Diffusion coefficient of an exclusion process whose hops depend on four neighbours

Each site of an infinite chain is empty (0) or holds a particle (1). Strings of adjacent sites change at these rates:
001001 ⇌ 000101: 1 both ways
001010 ⇌ 000110: 3 both ways
001011 ⇌ 000111: 5 both ways
011000 ⇌ 010100: 3 both ways
011001 ⇌ 010101: 5 both ways
011010 ⇌ 010110: 5 both ways
011011 ⇌ 010111: 3 both ways
101000 ⇌ 100100: 1 both ways
101010 ⇌ 100110: 5 both ways
111000 ⇌ 110100: 5 both ways
111010 ⇌ 110110: 3 both ways
111011 ⇌ 110111: 2 both ways
In equilibrium the sites are independent, and 0, 1 have probabilities 1/4, 3/4. Particles are conserved, so there is no gap: if nothing else is conserved, hydrodynamics predicts that a wave of small wave number k relaxes at the rate Dk². Bound the Green–Kubo coefficient D.

Bounds are rounded outwards (lower ones down, upper ones up). Percentages come from the printed bounds, and the one after “at least” is rounded down.

The density is 3/4, and the particle number's variance per site is χ = 3/16. By the Varadhan–Spohn formula, Dχ is the infimum of ΣPc(d + δG)². The sum is over the forward moves, of probability P, rate c and particle displacement d, and δG is the change in any weighted count G of local patterns. G = 0 gives Dχ ≤ (9/4096) + (9/4096)(3) + (27/4096)(5) + (9/4096)(3) + (27/4096)(5) + (27/4096)(5) + (81/4096)(3) + (9/4096) + (27/4096)(5) + (27/4096)(5) + (81/4096)(3) + (243/4096)(2) = 1719/4096, so D ≤ 573/256.

Upper bounds. Let N count a pattern, with * for any site. Scaling one count optimally removes b²/A, where b = ΣPc·d·δG and A = ΣPc·δG². For G = N(1*11) − N(11*1), the flux Pc, in units of 1/65536, splits by (d, δG) as (1, −1): 5778, (1, 0): 17811, (1, 1): 3780, (1, 2): 135. The distinct gains from a pattern of up to 5 sites that contains no 0, alone or less its mirror image:
G | b | A | D ≤
N(1*11) | −27/2048 | 1161/8192 | 2.232
N(1**11) | 351/65536 | 0.3522 | 2.238
N(1*11) − N(11*1) | −27/1024 | 0.1541 | 2.215
N(1**11) − N(11**1) | 351/32768 | 0.1420 | 2.234
Together, N(1*11) − N(11*1), N(1*111) − N(111*1) and N(1**11) − N(11**1) have A = [[0.1541,0.07539,−459/16384], [0.07539,0.1245,0.08034], [−459/16384,0.08034,0.1420]] and b = (−27/1024, 0, 351/32768). The weights −A⁻¹b = (0.399, −0.384, 0.220) remove b·A⁻¹b, and give D ≤ 2.195.

Lower bounds. Take other reversible rates a, of either sign, on the same moves, such that forward minus backward rates in a window equal h(window less its last site) − h(window less its first). Then ΣPa·δG = 0 for every G, and Cauchy–Schwarz gives Dχ ≥ (ΣPad)²/Σ(Pa²/c).
With each rule padded to 6 sites, take a = −1 for 001010→000110, −1 for 011000→010100, −1 for 011001→010101, −1 for 011010→010110, −1 for 101010→100110, 1 for 111011→110111, and otherwise 0. Then h = −[**11*] + [**111] + [*1*1*] − [*1*11] − [*11**] + [*111*] − [11*1*] + [111**], where brackets test a pattern. So Dχ ≥ (9/256)²/(1437/40960), and D ≥ 90/479.
With each rule padded to 8 sites, take a = −10 for 00010100→00001100, −3 for 00010101→00001101, −10 for 10010100→10001100, −3 for 10010101→10001101, −10 for 00110000→00101000, −10 for 00110001→00101001, −3 for 10110000→10101000, −3 for 10110001→10101001, −10 for 00110010→00101010, −10 for 00110011→00101011, −3 for 10110010→10101010, −3 for 10110011→10101011, −3 for 00110100→00101100, 4 for 00110101→00101101, 4 for 10110100→10101100, 11 for 10110101→10101101, 7 for 10110110→10101110, 7 for 10110111→10101111, −10 for 01010100→01001100, −3 for 01010101→01001101, −10 for 11010100→11001100, −3 for 11010101→11001101, 7 for 01110101→01101101, 7 for 11110101→11101101, 3 for 01110110→01101110, 3 for 01110111→01101111, 3 for 11110110→11101110, 3 for 11110111→11101111, and otherwise 0. Then h = −10[***11**] + 7[***11*1] + 10[***111*] − 7[***1111] + 10[**1*1**] − 7[**1*1*1] − 10[**1*11*] + 7[**1*111] − 10[**11***] + 7[**11*1*] + 10[**111**] − 7[**1111*] − 7[*1*1*1*] + 7[*1*11**] − 10[*11*1**] + 7[*11*11*] + 10[*111***] − 7[*1111**] − 7[1*1*1**] + 7[1*11***] + 7[111*1**] − 7[1111***]. So Dχ ≥ (45/128)²/(0.9801), and D ≥ 0.6725.

Optimizing over all patterns, or all such rates, within a window:
sites | independent choices of a | D ≥ | D ≤ | seconds
2 | – | – | 2.239 | <0.01
3 | – | – | 2.239 | <0.01
4 | – | – | 2.215 | <0.01
5 | – | – | 2.195 | 0.01
6 | 1 | 0.1878 | 2.096 | 0.02
7 | – | – | 2.086 | 0.09
8 | 2 | 0.6725 | 2.076 | 0.5
10 | 10 | 1.919 | – | 1

So 1.919 ≤ D ≤ 2.076, a width of 7.6% of the upper bound. The uncorrelated estimate G = 0 is too high by at least 7.8%. With the same rates at other densities (a on 8 sites, G on 7):
density | bound from G = 0 | D ≥ | D ≤
1/4 | 1.801 | 1.051 | 1.644
1/2 | 2.563 | 0.5982 | 2.261
9/10 | 1.960 | 1.635 | 1.927
27/28 | 1.952 | 1.907 | 1.947